Relaxation rate of a birth–death process with inflow

A count n = 0, 1, 2, … rises by one at rate b(n) = 16 (inflow) and falls by one at rate d(n) = 0.02n(n − 1)(n − 2) + 0.25n(n + 1) (three-body loss + recombination with an excess partner). Bound the generator's gap Δ, with no cut-off on n.

Bounds are rounded outwards (lower ones down, upper ones up), and the constant B in Hardy's inequality is rounded up. Percentages come from the printed bounds.

For any observable f, the differences f(n+1) − f(n) decay under a tridiagonal matrix whose row n is −d(n), a(n) = b(n) + d(n+1), −b(n+1). Constants drop out, so its lowest level is Δ. A positive trial vector with successive ratios v(n) gives Chen's Barta-type bound Δ ≥ inf κ(n), κ = a(n) − d(n)/v(n−1) − b(n+1)v(n).
With v = 1, κ = 0.06n² + 0.44n + 0.5, and runs 0.5, 1, 1.62, 2.36, 3.22, 4.2, …. Its least value is at n = 0, so Δ ≥ 1/2.

From π(n+1)/π(n) = b(n)/d(n+1), the equilibrium π runs 0.000020, 0.00064, 0.0068, 0.035, 0.102, 0.187, 0.232, 0.204, 0.132, 0.065, 0.025, 0.0075, …, with median 6. Hardy's inequality gives Δ ≥ 1/(4B), where B is the largest product of a tail's probability and the resistance Σ1/(πb) between it and the median. From the unrounded π, the largest on each side are 0.144 × 0.947 for n ≤ 4 and 0.232 × 0.575 for n ≥ 8. So Δ ≥ 1/(4 × 0.137) ≥ 1.82.

To force κ ≥ x, take p(n) = b(n+1)v(n) from the pivots p(n) = a(n) − x − b(n)d(n)/p(n−1):
n | b | d | a | p at x = 5, rounded down | at 5.1, up
0 | 16 | 0 | 16.5 | 11.5 | 11.4
1 | 16 | 0.5 | 17.5 | 11.8 | 11.7
2 | 16 | 1.5 | 19.12 | 12.08 | 11.97
3 | 16 | 3.12 | 21.48 | 12.34 | 12.21
4 | 16 | 5.48 | 24.7 | 12.59 | 12.42
5 | 16 | 8.7 | 28.9 | 12.84 | 12.6
6 | 16 | 12.9 | 34.2 | 13.12 | 12.72
7 | 16 | 18.2 | 40.72 | 13.52 | 12.73
8 | 16 | 24.72 | 48.58 | 14.32 | 12.42
9 | 16 | 32.58 | 57.9 | 16.49 | 10.83
10 | 16 | 41.9 | 68.8 | – | 1.798
11 | 16 | 52.8 | 81.4 | – | −393.5
As p(9) ≥ b(10), continue with v = 1. Then κ(10 + j) − 5 ≥ 0.06j² + 1.64j + 5.9 ≥ 0, so Δ ≥ 5. The pivot −393.5 shows that a finite block has a level at or below 5.1, so Δ ≤ 5.1.

The same two tests, with x optimized:
pivots kept | tail v | Δ ≥ | Δ ≤ | width over the best upper bound | seconds
2 | 1 | 0.984 | 14.2 | 261% | 0.03
4 | 1 | 2.21 | 10.5 | 164% | 0.03
6 | 1 | 3.59 | 7.58 | 79% | 0.04
9 | 1 | 4.90 | 5.43 | 10% | 0.04
11 | 1 | 5.050 | 5.101 | 1.0% | 0.03
13 | 1 | 5.06121 | 5.0634 | 0.043% | 0.04
15 | 1 | 5.06158 | 5.06163 | <0.001% | 0.04

So 5.06158 ≤ Δ ≤ 5.06163, a width of under 0.001% of the upper bound. Hardy reaches 36% of that bound, and v = 1 reaches 9.9%. The test function n has ⟨b⟩/Var n ≈ 16.00/2.943, about 1.07 times that bound (uncertified).